Building a superpotential for the exponential well, one function at a time

In the continuum in three dimensions, H = −∇² + V(r) (ħ = 1, mass ½), with V(r) = −60e^(−r). Bound the lowest level E with ℓ = 3 by factorizing H. Errors are relative to the binding energy.

Bounds are rounded outwards (lower ones down, upper ones up). Errors come from the printed numbers, unless stated otherwise; those marked "under" are worst cases, rounded up.

For ℓ = 3 and any φ(r), let A = d/dr − 4/r + φ. On reduced radial functions H = A†A + L, where L = V + φ′ + 8φ/r − φ², so E ≥ inf L (Barta), as A†A ≥ 0. If the solution of Au = 0 has a finite norm and energy, it gives the upper bound ⟨L⟩. Maximizing inf L is a convex problem. Of 27 candidate terms, each step adds the one that does best and can be rounded and proved in interval arithmetic, with near ties going to the shorter formula. A few of the others, picked by rank, are compared with it, using unrounded and uncertified optima. The tables give each step's bounds, L at a few radii, and the time to round and prove the lower bound. Errors are measured from the middle of the node count's interval.

1. Alone, 1/(5 + r) leaves an error of 23%. Using r/(1 + r²) instead would make it about the same, and using r e^(−r) instead would make it 1.1 times as large. With φ = 20/(5 + r), L = 160/(r(5 + r)) − 420/(5 + r)² − 60e^(−r) ≥ −7.5, tightest at r ≈ 1.2. Here u = r⁴ (5 + r)⁻²⁰.
2. Adding e^(−r) removes 99% of the error. That gain would be 96% as large with r e^(−0.5r), 69% with r/√(1 + r²) and under 1% with 1/r. With φ = 29.4/(5 + r) − 5.503e^(−r), L = 235.2/(r(5 + r)) − 893.76/(5 + r)² − 44.024e^(−r)/r − 54.497e^(−r) + 323.5764e^(−r)/(5 + r) − 30.283009e^(−2r) ≥ −6.14, tightest at r ≈ 0.78 and 1.5. Here u = r⁴ (5 + r)^(−29.4) exp(−5.503e^(−r)).
3. Adding r e^(−0.5r) removes 65% of the error. That gain would be 84% as large with r/(4 + r²), 55% with e^(−0.2r) and under 1% with 1/r. With φ = 40/(5 + r) − 7.61e^(−r) − 1.624r e^(−0.5r), L = 320/(r(5 + r)) − 14.616e^(−0.5r) + 0.812r e^(−0.5r) − 1640/(5 + r)² + 129.92r e^(−0.5r)/(5 + r) − 60.88e^(−r)/r − 52.39e^(−r) − 2.637376r²e^(−r) + 608.8e^(−r)/(5 + r) − 24.71728r e^(−1.5r) − 57.9121e^(−2r) ≥ −6.1266, tightest at r ≈ 1.0 and 1.8.
4. Adding r/√(0.25 + r²) removes 92% of the error. That gain would be 79% as large with r e^(−4r²). With φ = 31.7/(5 + r) − 6.256e^(−r) − 1.015r e^(−0.5r) + 0.57042r/√(0.25 + r²), φ′ = −31.7/(5 + r)² + 6.256e^(−r) + 0.5075(r − 2)e^(−0.5r) + 1.14084/(1 + 4r²)^(3/2) and L ≥ −6.12004, tightest at r ≈ 0.99 and 1.8.
5. Adding r e^(−4r²) removes 65% of the error. That gain would be 86% as large with r/(0.25 + r²). With φ = 32.3/(5 + r) − 6.355e^(−r) − 1.061r e^(−0.5r) + 0.53059r/√(0.25 + r²) − 0.0175r e^(−4r²), φ′ = −32.3/(5 + r)² + 6.355e^(−r) + 0.5305(r − 2)e^(−0.5r) + 1.06118/(1 + 4r²)^(3/2) + 0.0175(8r² − 1)e^(−4r²) and L ≥ −6.11969, tightest at r ≈ 0.56, 1.0 and 1.7.

A validated node count gives −6.11949937 < E < −6.11949936.
step | lower | error | upper | error | L(0.6) | L(0.97) | L(1.4) | L(1.8) | L(3) | time
1 | −7.5 | 23% | −5.75 | 6.0% | 1.30 | −6.90 | −7.19 | −5.93 | −2.88 | 10 ms
2 | −6.14 | 0.34% | −6.11905 | 0.0073% | −6.087 | −6.130 | −6.137 | −6.126 | −5.670 | 30 ms
3 | −6.1266 | 0.12% | −6.119446 | 0.00087% | −5.981 | −6.1264 | −6.1244 | −6.1259 | −6.1175 | 60 ms
4 | −6.12004 | 0.0088% | −6.119499298 | 1.1×10⁻⁶% | −6.11144 | −6.12001 | −6.11965 | −6.12003 | −6.11906 | 0.1 s
5 | −6.11969 | 0.0031% | −6.119499346 | under 4×10⁻⁷% | −6.11963 | −6.11967 | −6.11955 | −6.11962 | −6.11869 | 0.2 s

Refitting without one term multiplies the final unrounded error by 290 (1/(5 + r)), 290 (e^(−r)), 60 (r e^(−0.5r)), 9.8 (r/√(0.25 + r²)) and 2.8 (r e^(−4r²)). At step 4 the dual optimum (uncertified), the lowest-energy distribution that these terms can't rule out, puts probabilities 0.003, 0.486, 0.505 and 0.006 at r ≈ 0.307, 0.992, 1.77 and 3.34. Its ⟨r⟩ ≈ 1.40 and ⟨V⟩ ≈ −16.1 compare with the true 1.39 and −16.1.